Supersymmetric fermions on a graph of six sites and six bonds

Spinless fermions may not occupy both ends of a bond, and the bonds are 1–2, 2–3, 3–4, 3–5, 4–6, 5–6. Pᵢ projects on the states with all neighbours of i empty, and H = Σᵢ λᵢ²Pᵢ + Σ λᵢλⱼ(Pᵢc†ᵢcⱼPⱼ + h.c.), the second sum over bonds. Find the lowest eigenvalue E₀, and the particle numbers N at which it occurs, for
  (a) λ = (1, 1, 1, 2, 2, 1)
  (b) λ = (2, 2, 2, 1, 1, 2)
  (c) λ = (1, 1, 2, 1, 1, 1)
  (d) λ = (2, 1, 1, 2, 2, 1)

(a) Q = Σ λᵢcᵢPᵢ has Q² = 0 and QQ† + Q†Q = H. So H ≥ 0, and Q pairs every state of positive energy with one of the other parity. Counting configurations by N gives Witten's index 1 − 6 + 9 − 3 = 1, so E₀ = 0. With kets listing the occupied sites, created in ascending order, Q|i⟩ = λᵢ|∅⟩ and
  Q|13⟩ = −|1⟩ + |3⟩; Q|14⟩ = −2|1⟩ + |4⟩; Q|15⟩ = −2|1⟩ + |5⟩; Q|16⟩ = −|1⟩ + |6⟩; Q|24⟩ = −2|2⟩ + |4⟩; Q|25⟩ = −2|2⟩ + |5⟩; Q|26⟩ = −|2⟩ + |6⟩; Q|36⟩ = −|3⟩ + |6⟩; Q|45⟩ = −2|4⟩ + 2|5⟩
  Q|136⟩ = |13⟩ − |16⟩ + |36⟩; Q|145⟩ = 2|14⟩ − 2|15⟩ + |45⟩; Q|245⟩ = 2|24⟩ − 2|25⟩ + |45⟩
On N = 1 to 3, Q has the ranks 1, 5, 3, whatever the λ, as rescaling each ket by the product of its λᵢ shows. A sector has as many zero-energy states as configurations, minus the ranks of Q into it and out of it. At N = 2 the number of zero-energy states is 9 − 5 − 3 = 1, namely 4|13⟩ − 3|14⟩ − 3|15⟩ + 8|16⟩ + 3|24⟩ + 3|25⟩ − 12|26⟩ + 4|36⟩. On that state Q gives the coefficients −4 + 6 + 6 − 8 on |1⟩, −6 − 6 + 12 on |2⟩, 4 − 4 on |3⟩, −3 + 3 on |4⟩, −3 + 3 on |5⟩, 8 − 12 + 4 on |6⟩, and Q† gives 4 − 8 + 4 on |136⟩, −6 + 6 on |145⟩, 6 − 6 on |245⟩. All these sums vanish. So E₀ = 0, and it occurs only at N = 2.

(b) Now
  Q|13⟩ = −2|1⟩ + 2|3⟩; Q|14⟩ = −|1⟩ + 2|4⟩; Q|15⟩ = −|1⟩ + 2|5⟩; Q|16⟩ = −2|1⟩ + 2|6⟩; Q|24⟩ = −|2⟩ + 2|4⟩; Q|25⟩ = −|2⟩ + 2|5⟩; Q|26⟩ = −2|2⟩ + 2|6⟩; Q|36⟩ = −2|3⟩ + 2|6⟩; Q|45⟩ = −|4⟩ + |5⟩
  Q|136⟩ = 2|13⟩ − 2|16⟩ + 2|36⟩; Q|145⟩ = |14⟩ − |15⟩ + 2|45⟩; Q|245⟩ = |24⟩ − |25⟩ + 2|45⟩
On N = 1 to 3, Q has the ranks 1, 5, 3. At N = 2 the number of zero-energy states is 9 − 5 − 3 = 1, namely |13⟩ − 3|14⟩ − 3|15⟩ + 2|16⟩ + 3|24⟩ + 3|25⟩ − 3|26⟩ + |36⟩. On that state Q gives the coefficients −2 + 3 + 3 − 4 on |1⟩, −3 − 3 + 6 on |2⟩, 2 − 2 on |3⟩, −6 + 6 on |4⟩, −6 + 6 on |5⟩, 4 − 6 + 2 on |6⟩, and Q† gives 2 − 4 + 2 on |136⟩, −3 + 3 on |145⟩, 3 − 3 on |245⟩. All these sums vanish. So E₀ = 0, and it occurs only at N = 2.

(c) Now
  Q|13⟩ = −2|1⟩ + |3⟩; Q|14⟩ = −|1⟩ + |4⟩; Q|15⟩ = −|1⟩ + |5⟩; Q|16⟩ = −|1⟩ + |6⟩; Q|24⟩ = −|2⟩ + |4⟩; Q|25⟩ = −|2⟩ + |5⟩; Q|26⟩ = −|2⟩ + |6⟩; Q|36⟩ = −|3⟩ + 2|6⟩; Q|45⟩ = −|4⟩ + |5⟩
  Q|136⟩ = |13⟩ − 2|16⟩ + |36⟩; Q|145⟩ = |14⟩ − |15⟩ + |45⟩; Q|245⟩ = |24⟩ − |25⟩ + |45⟩
On N = 1 to 3, Q has the ranks 1, 5, 3. At N = 2 the number of zero-energy states is 9 − 5 − 3 = 1, namely 2|13⟩ − 3|14⟩ − 3|15⟩ + 2|16⟩ + 3|24⟩ + 3|25⟩ − 6|26⟩ + 2|36⟩. On that state Q gives the coefficients −4 + 3 + 3 − 2 on |1⟩, −3 − 3 + 6 on |2⟩, 2 − 2 on |3⟩, −3 + 3 on |4⟩, −3 + 3 on |5⟩, 2 − 6 + 4 on |6⟩, and Q† gives 2 − 4 + 2 on |136⟩, −3 + 3 on |145⟩, 3 − 3 on |245⟩. All these sums vanish. So E₀ = 0, and it occurs only at N = 2.

(d) Now
  Q|13⟩ = −|1⟩ + 2|3⟩; Q|14⟩ = −2|1⟩ + 2|4⟩; Q|15⟩ = −2|1⟩ + 2|5⟩; Q|16⟩ = −|1⟩ + 2|6⟩; Q|24⟩ = −2|2⟩ + |4⟩; Q|25⟩ = −2|2⟩ + |5⟩; Q|26⟩ = −|2⟩ + |6⟩; Q|36⟩ = −|3⟩ + |6⟩; Q|45⟩ = −2|4⟩ + 2|5⟩
  Q|136⟩ = |13⟩ − |16⟩ + 2|36⟩; Q|145⟩ = 2|14⟩ − 2|15⟩ + 2|45⟩; Q|245⟩ = 2|24⟩ − 2|25⟩ + |45⟩
On N = 1 to 3, Q has the ranks 1, 5, 3. At N = 2 the number of zero-energy states is 9 − 5 − 3 = 1, namely 2|13⟩ − 3|14⟩ − 3|15⟩ + 10|16⟩ + 6|24⟩ + 6|25⟩ − 24|26⟩ + 4|36⟩. On that state Q gives the coefficients −2 + 6 + 6 − 10 on |1⟩, −12 − 12 + 24 on |2⟩, 4 − 4 on |3⟩, −6 + 6 on |4⟩, −6 + 6 on |5⟩, 20 − 24 + 4 on |6⟩, and Q† gives 2 − 10 + 8 on |136⟩, −6 + 6 on |145⟩, 12 − 12 on |245⟩. All these sums vanish. So E₀ = 0, and it occurs only at N = 2.